Rotational levels of ⁷Li²⁸Si⁻ up to J = 60

For the ³Σ⁻ state of ⁷Li²⁸Si⁻, with electron spin ignored, let ρ = r/(2.538 Å) > 0 be the scaled bond length and z = 1 − 1/ρ. At rotational quantum number J, in cm⁻¹,

H_J = 0.4666(−d²/dρ² + J(J + 1)/ρ²) + V, V = 64400z² − 61000z³ − 58000z⁴ − 7000z⁵ + 430000z⁶.

The constant B = 0.4666 belongs to the reduced mass 5.6093 u. V was fitted to B3LYP/def2-TZVPPD energies from 2.13 to 3.38 Å (rms error 1 cm⁻¹ about its unrounded minimum) and made to keep a single well outside that range; the rounded numbers define H_J.

Bound the lowest eigenvalue E(J) for J ≤ 60, and the rotational constant B₀ = 0.4666⟨1/ρ²⟩ of the J = 0 state. All claims are about this model, not about experiment.

Bounds, including the coefficients of linear ones, the range of B₀'s percentage change and any figure marked "at least", are rounded outwards (lower ones down, upper ones up). Gaps and percentages come from the printed numbers.

By Sturm's theorem V ≥ 41270z² for all z < 1. The right side is Kratzer's potential, 41270/ρ² − 82540/ρ + 41270. Its 1/ρ² term joins the centrifugal one, leaving a Coulomb problem at any J. With g = 41270/0.4666 = 88448.3498 and n = ½ + √(g + (J + ½)²),

E(J) ≥ 41270·(1 − g/n²).

At J = 0, n = 297.903093 and E ≥ 138.5; at J = 60, n = 303.993986 and E ≥ 1770.2. The curve 40700(z + 0.002)² − 1, also under V and with its own g = 87226.7467, gives a lower bound β on the next level when n is raised by 1.

Trial functions ρ^p exp(−bρ) have rational moments. For J = 0 take p = 369.7 and b = 368, so that (739.4 − k)⟨zᵏ⁺¹⟩ = (3.4 − 2k)⟨zᵏ⟩ + k⟨zᵏ⁻¹⟩ and ⟨z⟩ = 0.00460, ⟨z²⟩ = 0.0013630, ⟨z³⟩ = 1.14×10⁻⁵, ⟨z⁴⟩ = 5.51×10⁻⁶, ⟨z⁵⟩ = 2.73×10⁻⁸ and ⟨z⁶⟩ = 3.73×10⁻⁸. The kinetic energy is 0.4666·368²/738.4 = 85.575 and ⟨V⟩ = 87.777 − 0.693 − 0.320 − 0.0002 + 0.016. The sum ε, rounded up below, is an upper bound, and with the variance σ² Temple's lower bound is ε − σ²/(β − ε).

J | Kratzer's bound | p | b | ε | σ² | β | Temple's bound
0 | 138.5 | 369.7 | 368 | 172.36 | 55.7 | 411 | 172.12
15 | 249.6 | 369.36 | 367 | 283.27 | 55.5 | 521.4 | 283.02
30 | 565.8 | 368.2 | 364 | 599.94 | 55.7 | 835.6 | 599.70
45 | 1077.5 | 364.2 | 357 | 1116.07 | 58.6 | 1344 | 1115.80
60 | 1770.2 | 360.4 | 349 | 1821.18 | 59.5 | 2032 | 1820.89

At J = 60 the gap between the bounds, relative to the rotational energy 1649, is 3.1% with Kratzer's curve (200 ms) and 0.018% with Temple's (70 ms, given β). Mixing in the powers ρ^(p−2) to ρ^(p+2) gives [1821.11487, 1821.11518], or 1.9×10⁻⁵% (4 ms, given β, p and b), and with ρ^(p−4) to ρ^(p+4) the gap is 6.1×10⁻⁸% (6 ms). Those nine functions give 172.301992 ≤ E(0) ≤ 172.301993, 283.207096 ≤ E(15) ≤ 283.207097, 599.881143 ≤ E(30) ≤ 599.881144, 1116.001580 ≤ E(45) ≤ 1116.001581 and 1821.115139 ≤ E(60) ≤ 1821.115140.

H_J is linear in λ = J(J + 1), so E is a minimum of linear functions and concave in λ. It lies above the chord from λ = 0 to 3660, and below the line given by the J = 0 trial function, whose ⟨1/ρ²⟩ is 736²/(739.4·738.4). For all 61 values of J at once,

172.301 + 0.450495λ ≤ E(J) ≤ 172.36 + 0.462945λ.

At J = 30 (λ = 930) this reads 591.26135 ≤ E ≤ 602.89885. The chord loses 8.6 there, against 34 for Kratzer's curve.

B₀ is the slope at λ = 0, so it lies between the slopes of the chords on either side. The operator is just as well defined for the unphysical λ = ±¼. Thirteen functions give E ≥ 172.18626254 at λ = −¼, E ≤ 172.30199260 at 0 and E ≥ 172.41772223 at ¼, so 0.4629185 ≤ B₀ ≤ 0.4629203. Zero-point motion thus changes the rotational constant of ⁷Li²⁸Si⁻ by −0.7891% to −0.7886%. Dunham's first-order estimate, with ω = 2√(0.4666·64400) and a₁ = −61000/64400 − 2, is B + 3B²(1 + a₁)/ω = 0.4629316, too high by at least 1.1×10⁻⁵.

Concavity also makes the rigid rotor E(0) + B₀λ an upper bound. Its certified excess, beside the usual centrifugal estimate (0.4666²/64400)λ², is:

J | excess | estimate
15 | [0.19533, 0.19577] | 0.194727
30 | [2.9350, 2.9368] | 2.9239
45 | [14.5417, 14.5455] | 14.4859
60 | [45.4685, 45.4752] | 45.286

At J = 60 the estimate is too low by at least 0.18.

Gaps and ratios use the printed bounds unless stated. Intermediate decimals and uncertified values are each rounded from full precision.